Building the Kantorovich potential of seven electrons on 13 sites of a triangular lattice

A finite lattice model has seven electrons, at most one per site. Along two unit vectors at 60°, the sites are A (3,0), B (1,1), C (2,1), D (3,1), E (4,1), F (0,2), G (1,2), H (2,2), J (3,2), K (4,2), L (0,3), M (3,3), P (4,3):

      A
   B C D E
  F G H J K
   L     M P

The softened Coulomb pair energy 120/√(r² + 1) is rounded to w = 85, 60, 54, 42, 38, 33, 32, 29, 27, 26 at squared distances r² = 1, 3, 4, 7, 9, 12, 13, 16, 19, 21. The mean occupations are ρ = A 0.9, B 0.4, C 0.2, D 0.4, E 0.5, F 0.6, G 0.4, H 0.3, J 0.7, K 0.5, L 0.9, M 0.4, P 0.8. A plan is a mixture of configurations (lists of occupied sites) with these means, and V is the least mean repulsion of any plan. No quantum state with these occupations has less.

The pair energies are
   B  C  D  E  F  G  H  J  K  L  M  P
A 60 85 85 60 42 54 60 54 42 38 38 32
B    85 54 38 85 85 60 42 32 60 33 27
C       85 54 60 85 85 60 42 54 42 33
D          85 42 60 85 85 60 42 54 42
E             32 42 60 85 85 33 60 54
F                85 54 38 29 85 32 26
G                   85 54 38 85 42 32
H                      85 54 60 60 42
J                         85 42 85 60
K                            32 85 85
L                               38 29
M                                  85

Given any potential u on the sites, call a configuration's repulsion minus its sum of u its net energy. If c is the lowest of the 1716 net energies, averaging gives V ≥ c + Σ u_i ρ_i. Start from the Hartree potential Σ_{j≠i} w_ij ρ_j, rounded: u = A 304, B 349, C 422, D 415, E 367, F 318, G 397, H 424, J 386, K 365, L 289, M 366, P 276. The lowest is CDEFGKM, with c = 1199 − 422 − 415 − 367 − 318 − 397 − 365 − 366 = −1451, so V ≥ −1451 + 2403.9 = 952.9.

If every lowest configuration has at most k electrons in a set S, but ρ(S) > k, raising u on S by δ gains δ(ρ(S) − k), until a fuller configuration ties. Each step scans many sets for an S with a large gain. It lists the configurations that are lowest, then one that ties with them soonest and its present net energy.
1. S = AFJKLP has ρ = 4.4 but gets 2 from CDEFGKM. CDFGJKP has 4 there, at 1186 − 422 − 415 − 318 − 397 − 386 − 365 − 276 = −1393, so δ = 58/2 = 29. Now u = (333, 349, 422, 415, 367, 347, 397, 424, 415, 394, 318, 366, 305), c = −1509, V ≥ 1022.5.
2. S = ABDEGHJLMP has ρ = 5.7 but gets 4 from CDEFGKM, CDFGJKP. ADFGHKM has 5 there, at 1186 − 333 − 415 − 347 − 397 − 424 − 394 − 366 = −1490, so δ = 19. Now u = (352, 368, 422, 434, 386, 347, 416, 443, 434, 394, 337, 385, 324), c = −1585, V ≥ 1054.8.
3. S = AEJLP has ρ = 3.8 but gets at most 2 from ADFGHKM, CDEFGKM, CDFGJKP. ABHJKLP has 4 there, at 1081 − 352 − 368 − 443 − 434 − 394 − 337 − 324 = −1571, so δ = 14/2 = 7. Now u = (359, 368, 422, 434, 393, 347, 416, 443, 441, 394, 344, 385, 331), c = −1599, V ≥ 1067.4.
4. S = AFL has ρ = 2.4 but gets at most 2 from ABHJKLP, CDFGJKP. ADFHKLM has 3 there, at 1117 − 359 − 434 − 347 − 443 − 394 − 344 − 385 = −1589, so δ = 10. Now u = (369, 368, 422, 434, 393, 357, 416, 443, 441, 394, 354, 385, 331), c = −1619, V ≥ 1071.4.
5. S = GL has ρ = 1.3 but gets 1 from ABHJKLP, ADFHKLM. BDGJKLP has 2 there, at 1131 − 368 − 434 − 416 − 441 − 394 − 354 − 331 = −1607, so δ = 12. Now u = (369, 368, 422, 434, 393, 357, 428, 443, 441, 394, 366, 385, 331), c = −1631, V ≥ 1075.
6. S = ABDEFJKMP has ρ = 5.2 but gets 5 from ABHJKLP, ADFHKLM, BDGJKLP. ADFGJKP has 6 there, at 1130 − 369 − 434 − 357 − 428 − 441 − 394 − 331 = −1624, so δ = 7. Now u = (376, 375, 422, 441, 400, 364, 428, 443, 448, 401, 366, 392, 338), c = −1666, V ≥ 1076.4.
7. S = CEFJLMP has ρ = 4.1 but gets 3 from ABHJKLP, ADFGJKP, ADFHKLM, BDGJKLP. ABEGJLP has 4 there, at 1066 − 376 − 375 − 400 − 428 − 448 − 366 − 338 = −1665, so δ = 1. Now u = (376, 375, 423, 441, 401, 365, 428, 443, 449, 401, 367, 393, 339), c = −1669, V ≥ 1077.5.
8. S = ABDEFJKLMP has ρ = 6.1 but gets 6 from ABEGJLP, ABEHJLP, ABHJKLP, ADFGJKP, ADFHKLM, AEFHJLP, BDGJKLP, CDFJKLP. ADFJKLP has 7 there, at 1075 − 376 − 441 − 365 − 449 − 401 − 367 − 339 = −1663, so δ = 6. Now u = (382, 381, 423, 447, 407, 371, 428, 443, 455, 407, 373, 399, 345), c = −1705, V ≥ 1078.1.
9. S = ACMP has ρ = 2.3 but gets at most 2 from ABEGJLP, ABEHJLP, ABHJKLP, ADFGJKP, ADFHKLM, ADFJKLP, AEFHJLP, BDGJKLP, CDFJKLP. ABEHLMP has 3 there, at 1027 − 382 − 381 − 407 − 443 − 373 − 399 − 345 = −1703, so δ = 2. Now u = (384, 381, 425, 447, 407, 371, 428, 443, 455, 407, 373, 401, 347), c = −1709, V ≥ 1078.7.
10. S = FGLMP has ρ = 3.1 but gets at most 3 from ABEGJLP, ABEHJLP, ABEHLMP, ABHJKLP, ACFJKLP, ADFGJKP, ADFHKLM, ADFJKLP, AEFHJLP, CDFJKLP. ADFGJMP has 4 there, at 1127 − 384 − 447 − 371 − 428 − 455 − 401 − 347 = −1706, so δ = 3. Now u = (384, 381, 425, 447, 407, 374, 431, 443, 455, 407, 376, 404, 350), c = −1718, V ≥ 1079.
11. S = EJKM has ρ = 2.1 but gets 2 from ABEGJLP, ABEHLMP, ACFJKLP, ADFGJKP, ADFGJMP, ADFHKLM, ADFJKLP, AEFHJLP, AEFHLMP, CDFJKLP. ACFJKLM has 3 there, at 1108 − 384 − 425 − 374 − 455 − 407 − 376 − 404 = −1717, so δ = 1. Now u = (384, 381, 425, 447, 408, 374, 431, 443, 456, 408, 376, 405, 350), c = −1720, V ≥ 1079.1.

The lowest configurations can now be mixed into ρ, and such a plan attains the bound:
probability | configuration | repulsion | sum of u
0.3 | ABEGJLP | 1066 | 2786
0.1 | ABEHLMP | 1027 | 2747
0.1 | ACFJKLM | 1108 | 2828
0.1 | ADFGJKP | 1130 | 2850
0.1 | ADFHKLM | 1117 | 2837
0.1 | ADFJKLP | 1075 | 2795
0.1 | AEFHLMP | 1020 | 2740
0.1 | CDFJKLP | 1116 | 2836
Hence V = 0.3·1066 + 0.1·1027 + 0.1·1108 + 0.1·1130 + 0.1·1117 + 0.1·1075 + 0.1·1020 + 0.1·1116 = 1079.1, which is 122.17 below the mean field, Σ_{i<j} w_ij ρ_i ρ_j = 1201.27. Relative to that 122.17, the gap was 103% initially, 9.6% after step 3, 2.2% after step 6, 0.33% after step 9 and 0.082% after step 10.

An error in the potential leaves the bound valid, at this price:
change | a lowest configuration | change in c | change in Σ u_i ρ_i | loss
u_A + 5 | ABEGJLP | −5 | 4.5 | 0.5
u_A − 5 | CDFJKLP | 0 | −4.5 | 4.5
u_J + 5 | ABEGJLP | −5 | 3.5 | 1.5
u_J − 5 | ABEHLMP | 0 | −3.5 | 3.5
u_K + 5 | ACFJKLM | −5 | 2.5 | 2.5
u_K − 5 | ABEGJLP | 0 | −2.5 | 2.5
u_G + 5 | ABEGJLP | −5 | 2 | 3
u_G − 5 | ABEHLMP | 0 | −2 | 2